One biased qubit and one mode with transverse coupling

With Pauli matrices X, Y, Z and an untruncated oscillator a, in units of a's quantum,
H = 0.25X + 0.5Z + a†a + 1.5X(a + a†).
Bound the ground energy E from below, by sums of squares and by constraints on the ground state's moments.

Bounds are rounded outwards (lower ones down, upper ones up). Gaps and percentages come from the printed numbers, unless stated otherwise.

H is real. A Ritz state with up to 16 quanta gives E ≤ −2.52972529, which is S ≈ 1.97 below the uncoupled level at −0.559. Dropping the square A†A with A = 1.5X + a leaves −2.25 + 0.25X + 0.5Z, so E ≥ −2.8091, a gap of 0.14 S.

Any other squares A†A may be dropped too, if what remains acts on the qubit alone. Letting A combine a, a† and qubit operators of the same symmetry gives −2.5638, closing 88% of that gap. Further terms in A, the best pair first, with the runners-up in brackets:
Za and Za†: −2.5461, 94% closed (in their place, the pair with Xa would reach about −2.5500 and that with iYa −2.5638).
Xa and Xa†: −2.5320, 99% closed (in their place, the pair with iYa would reach about −2.5320).

Pruned and rounded, such a certificate is H = R + Σ Qᵢⱼvᵢ†vⱼ, with Q positive semidefinite and given by its lower triangle:
v = (1, X, iY, a, a†, Xa, Xa†, Za, Za†),
Q = [0.102; 0.01, 1.954; 0.148, −0.262, 0.261; 0.011, 0.875, −0.103, 0.458; 0.009, 0.39, −0.046, 0.126, 0.117; 0.061, −0.408, 0.154, −0.115, −0.126, 0.189; 0.009, 0.388, −0.046, 0.126, 0.115, −0.125, 0.115; 0.109, 0.017, 0.16, 0.012, 0.013, 0.062, 0.013, 0.119; −0.001, −0.04, 0.005, −0.013, −0.012, 0.013, −0.012, −0.001, 0.002].
Expanding reproduces H's terms with oscillators, for example:
Xa: 0.061 + 0.009 + 0.875 + 0.39 + 0.16 + 0.005 = 1.5
a†a: 0.458 + 0.117 + 0.189 + 0.115 + 0.119 + 0.002 = 1
a: 0.011 + 0.009 − 0.408 + 0.388 = 0
iYa: −0.017 − 0.04 + 0.103 − 0.046 = 0
Za: 0.109 − 0.001 − 0.154 + 0.046 = 0
a²: 0.126 − 0.125 − 0.001 = 0
Xa²: 0.126 − 0.126 = 0
Xa†a: −2·0.115 + 2·0.115 = 0
iYa²: 0.013 − 0.013 = 0
Za²: −0.013 + 0.013 = 0
What remains is R = −2.551, so E ≥ −2.551. This short version closes 92% of the first gap.

Allowing every A that is linear in the oscillator is the same as minimizing ⟨H⟩ over moments of degree 2 with all ⟨A†A⟩ ≥ 0, and gives −2.5320. An eigenstate also has ⟨[H, O]⟩ = 0, which that optimum violates. Of the most violated cases, these four gain most, with shares from unrounded bounds:
[H, Za] = −1.5iY − 0.5iYa − Za − 3i(Ya² + Ya†a) has the mean 0.11. Imposed alone, it closes 33% of what is left.
[H, Xa] = −1.5 − Xa + iYa has the mean 0.012. Imposed alone, it closes 5.4% of what is left.
[H, iYa] = −1.5Z + Xa − iYa − 0.5Za − 3(Za² + Za†a) has the mean 0.11. Imposed alone, it closes 4.8% of what is left.
[H, Xa²] = −3a − 2Xa² + iYa² has the mean −0.040. Imposed alone, it closes 4.8% of what is left.
A ground state has ⟨O†[H, O]⟩ ≥ 0 as well, since O cannot lower its energy. One case limits the fourth moment:
O = a²: ⟨3Xa†²a + 2a†²a²⟩ ≤ 0.

In the table O runs over the products whose commutator fits the degree, and ⟨Oᵢ†[H, Oⱼ]⟩ is a positive matrix.
constraints | moments | lower bound | gap/S | time
degree 2: squares | 13 | −2.5320 | 0.0012 | 7 ms
and [H, O] | 13 | −2.52996 | 1.2e-4 | 7 ms
and O†[H, O] | 13 | −2.52996 | 1.2e-4 | 10 ms
degree 4: squares alone | 32 | −2.5320 | 0.0012 | 20 ms
and O†[H, O] for O = a² | 32 | −2.53012 | 2.0e-4 | 10 ms
and [H, O] | 32 | −2.529784 | 3.0e-5 | 10 ms
and O†[H, O] | 32 | −2.52972627 | 5.0e-7 | 30 ms
Squares of degree 4 alone gain nothing, as their quartic terms cannot cancel. The solver's residuals are bounded with the ground state's ‖aᵏψ‖ ≤ 1.5ᵏ, which follows from taking those powers for O. Maximizing ⟨H⟩ under the last row's constraints gives E ≤ −2.04 with no trial state.

With ⟨H⟩ held below the Ritz bound, the sixth row encloses these moments of the equal mixture of ground states:
moment | first row's optimum (uncertified) | proved
⟨X⟩ | −0.971 | [−0.9916, −0.9909]
⟨Z⟩ | −0.128 | [−0.1191, −0.1187]
⟨Xa⟩ | −1.476 | [−1.4788, −1.4783]
⟨a²⟩ | 2.214 | [2.2174, 2.2182]
⟨a†a⟩ | 2.203 | [2.212, 2.214]